The ground-state spin of Fe₇ as a ring of 7 with second-neighbour bonds

All 7 sites are Fe³⁺ (s = 5/2). H = Σ J Sᵢ·Sⱼ over 14 bonds (model values, cm⁻¹):
J = 50 on 1–3, 1–6, 2–4, 2–7, 3–5, 4–6, 5–7
J = 10 on 1–2, 1–7, 2–3, 3–4, 4–5, 5–6, 6–7
Without diagonalizing, which total spin from 1/2 to 35/2 has the least energy E(S)? M is the total Sᶻ.

Bounds are rounded outwards (lower ones down, upper ones up). Differences and the percentage come from the printed bounds.

Lieb–Mattis fails on the loop 1–2–3–1, with its 3 antiferromagnetic bonds. A best collinear state turns 2, 3, 6 down and frustrates 1–7, 2–3, 4–5, 5–7, for an energy −2625 + 2×500 = −1625 and |M| = 5/2.

S(A) sums the spins on the sites A, and a ⊗ b → c gives the sizes of two spins and of their sum. In a coupled state Sᵢ acts as gᵢS(A) (projection theorem), with g = 1 at first. Joining A to B adds the energy K times the product S(A)·S(B), where K = Σ J gᵢgⱼ over the bonds between them:
  Align S(2,5) to 5: g = 1/2.
  Align S(3,6) to 5: g = 1/2.
  S(2,5) with S₇, 5 ⊗ 5/2 → 5/2: product (8.75 − 30 − 8.75)/2 = −15, K = 2×50×(1/2) = 50, energy −750; g scales by (30 − 15)/8.75 = 12/7 and −5/7.
  S₁ with S(3,6), 5/2 ⊗ 5 → 5/2: product (8.75 − 8.75 − 30)/2 = −15, K = 2×50×(1/2) = 50, energy −750; g scales by (8.75 − 15)/8.75 = −5/7 and 12/7.
  S(1,3,6) with S(2,5,7), 5/2 ⊗ 5/2 → 3: product (12 − 8.75 − 8.75)/2 = −2.75, K = 2×10×(−5/7)×(6/7) + 10×(−5/7)×(−5/7) + 2×10×(6/7)×(6/7) + 50×(6/7)×(6/7) = 310/7, energy −1705/14; g scales by 1/2 and 1/2.
  S(1,2,3,5,6,7) with S₄, 3 ⊗ 5/2 → 1/2: product (0.75 − 12 − 8.75)/2 = −10, K = 2×50×(3/7) + 2×10×(3/7) = 360/7, energy −3600/7.
So min E ≤ −2×750 − 1705/14 − 3600/7 = −29905/14, with S = 1/2. A matrix-product state certifies E(1/2) ≤ −2449.9. Any sector with a lower bound above that is out.

Split H − 217.5M into solvable pieces, whose minima add up to a lower bound. M′ is a piece's own M:
  45 S₁·S₃ − 90M′ is least at 5/2 ⊗ 5/2 → 1: 45×(−7.75) − 90×1 = −438.75; likewise S₁·S₆, S₂·S₄, S₂·S₇, S₃·S₅, S₄·S₆ and S₅·S₇
  2.5 S(1,2,3)² − 12.5M′ is least at spin 3/2: 2.5×3.75 − 12.5×(3/2) = −9.375; likewise S(1,2,7)², S(1,6,7)², S(2,3,4)², S(3,4,5)², S(4,5,6)² and S(5,6,7)²
Bonds in several pieces get their full J: 2×5 = 10 on 1–2; 45 + 5 = 50 on 1–3 (and bonds equivalent by symmetry). The pieces' fields total 2×90 + 3×12.5 = 217.5 on every site. Subtract the squares' s(s+1) terms, 459.375. The sum is −7×438.75 − 7×9.375 − 459.375 = −3596.25, so at M = S, E(S) ≥ −3596.25 + 217.5S. That reaches −2449.9 at S ≈ 5.27, and excludes S ≥ 11/2.

A moment bound minimizes ⟨H⟩ requiring only ⟨O†O⟩ ≥ 0 for spin polynomials O of a given degree (at degree 3, scalars and vectors on connected sites), and that S² acts as S(S+1) in the moments used. Optimality adds two facts about a sector's lowest state: ⟨[H, Sᵢ·Sⱼ×Sₖ]⟩ = 0, and ⟨[O, [H, O]]⟩ ≥ 0 for O = Σ c Sᵢ·Sⱼ. Certified bounds on E(S) (costs are for S = 1/2), with a dash where one wasn't run:
S | multiplets | degree 1 (3 moments, <0.1 s) ≥ | degree 2 (27, <0.1 s) ≥ | + optimality (27, <0.1 s) ≥ | + degree 3 (154, 0.3 s) ≥ | trial ≤
1/2 | 1050 | −2884.1 | −2470.3 | −2468.6 | −2450.7 | −2449.9
3/2 | 1974 | −2838.1 | −2427.1 | −2425.2 | −2403.2 | −2392.3
5/2 | 2666 | −2761.5 | −2353.2 | – | – | –
7/2 | 3060 | −2654.2 | −2248.6 | – | – | –
9/2 | 3150 | −2516.3 | −2112.3 | – | – | –
The spins not listed are already excluded.

Degree 1 removes none; degree 2 removes S = 3/2 to 9/2. E(1/2) is enclosed to 0.8 cm⁻¹ (0.033% of 2449.9). So the ground state has S = 1/2, and not the collinear 5/2. The lowest level of another spin lies between −2403.2 + 2449.9 = 46.7 and −2392.3 + 2450.7 = 58.4 cm⁻¹ higher.

Uncertified, symmetrized ⟨Sᵢ·Sⱼ⟩ at S = 1/2 in the last relaxation (trial state in brackets), for one bond of each symmetry class: −1.41 (−1.41) on 1–2, −6.72 (−6.72) on 1–3.